An acceptor in a spherical valence band under uniaxial strain

The Luttinger parameters are γ₁ = 1 and γ₂ = γ₃ = 0.2. With spin-3/2 matrices J, in effective atomic units, H = 0.75p² − 0.2(p·J)² + 0.05J_z² − 1/r. Enclose E, the lowest level with F_z = L_z + J_z = 3/2 and odd parity, in the 3D continuum.

Bounds are rounded outwards (lower ones down, upper ones up). Gaps and percentages come from the printed numbers.

The bands' inverse masses are 0.6 and 1.4. At p = 0 the states J_z = 3/2, 1/2, −1/2, −3/2 have energies 0.1125, 0.0125, 0.0125 and 0.1125, so the lowest edge is E₀ = 0.0125. The kinetic energy is ½p·Gp for a 12×12 matrix G, whose symmetric choice has eigenvalues 0.2 (×4), 1.2 (×6) and 2 (×2). The momenta commute, so 0.4iε_abc J_c can be added to G_ab for free, which makes them 0.6 (×10) and 3 (×2).

The kinetic energy is at least 0.3p², and the sector's lowest Coulomb level has n = 2, so E ≥ −1/(2·0.6·2²) + 0.0125 ≥ −0.1959. From above, the trial function r e^(−λr) with nℓ, m, spin = 2p, 1, 1/2 has ⟨H⟩ = 0.46λ² − 0.5λ + 0.0125, and λ = 0.54 gives E ≤ −0.1233.

To prove E ≥ ε, show that H − ε has no negative eigenvalue. For a share t of the kinetic energy, write H − ε = [t(p² + λ²)/2 − 1/r] + W. The bracket is diagonal in the Sturmians, which are Coulomb functions with the common exponent λ and ⟨1/r⟩ = 1. Its entries are tλn − 1, with n = radial nodes + ℓ + 1, so only the first few are negative. W is a sum of squares ‖Xψ‖². Projecting each Xψ on a few Sturmians can only lower it, and leaves a finite matrix (Bazley–Fox).

Now every square is projected on n ≤ N + 1 and ℓ ≤ max ℓ + 1. The upper bound is Rayleigh–Ritz's on n ≤ N, with its own λ, and both are checked in interval arithmetic.
N | max ℓ | functions | λ | t | lower | upper | gap/binding | seconds, given λ
2 | 1 | 2 | 0.75 | 0.598 | −0.1581 | −0.135 | 0.14 | 0.1
3 | 2 | 4 | 0.75 | 0.59 | −0.1536 | −0.138 | 0.095 | 0.1
4 | 3 | 10 | 0.75 | 0.587 | −0.15277 | −0.1510 | 0.011 | 0.1
6 | 5 | 26 | 0.75 | 0.58 | −0.152489 | −0.152351 | 8.4e-4 | 0.1
8 | 6 | 46 | 0.75 | 0.58 | −0.152429 | −0.1523923 | 2.2e-4 | 0.1
11 | 7 | 92 | 0.75 | 0.58 | −0.1524082 | −0.15239993 | 5.0e-5 | 0.1
15 | 8 | 148 | 0.75 | 0.58 | −0.1524028 | −0.15240073 | 1.3e-5 | 0.2
21 | 9 | 280 | 0.75 | 0.58 | −0.15240126 | −0.15240082 | 2.7e-6 | 0.4
29 | 11 | 496 | 0.75 | 0.58 | −0.152400931 | −0.152400836 | 5.8e-7 | 0.9
The binding energy obeys 0.164900836 ≤ E₀ − E ≤ 0.164900931, and relative gaps use its lower end. The earlier lower bound falls short of the best upper one by 26% (heaviest mass).

At N = 15 and ε = −0.1524028, W = ½p·(G − 0.58)p + diag(0.1017778, 0.0017778, 0.0017778, 0.1017778).

Keeping only the lowest angular momenta, at N = 15 and the same λ, with t searched afresh:
max ℓ | its weight in ψ at N = 29 (uncertified) | lower | upper
1 | 0.96735 | −0.1566 | −0.139
3 | 0.03263 | −0.1524051 | −0.1523936
5 | 2.0e-5 | −0.1524028 | −0.15240073

The best Ritz function's moments (uncertified), with the first trial's in brackets, are ⟨1/r⟩ ≈ 0.357 (0.270), ⟨r⟩ ≈ 3.57 (4.63), ⟨p²⟩ ≈ 0.537 (0.292), ⟨J_z⟩ ≈ 0.560 (0.500) and ⟨J_z²⟩ ≈ 0.526 (0.250).

Other levels, bounded the same way:
sector | level | lower | upper | level − E ≥ | ≤
F_z = 3/2, even | 1 | −0.47912 | −0.47906 | −0.32672 | −0.32665
F_z = 1/2, even | 1 | −0.56789 | −0.56783 | −0.41549 | −0.41542
F_z = 1/2, odd | 1 | −0.15859 | −0.15858 | −0.00619 | −0.00617

Varying the coefficient of J_z²:
coefficient of J_z² | E₀ | binding at least | at most
0 | 0 | 0.19691 | 0.19692
0.025 | 0.00625 | 0.17499 | 0.17501
0.05 | 0.0125 | 0.16490 | 0.16491
0.1 | 0.025 | 0.15637 | 0.15638
0.2 | 0.05 | 0.14993 | 0.14994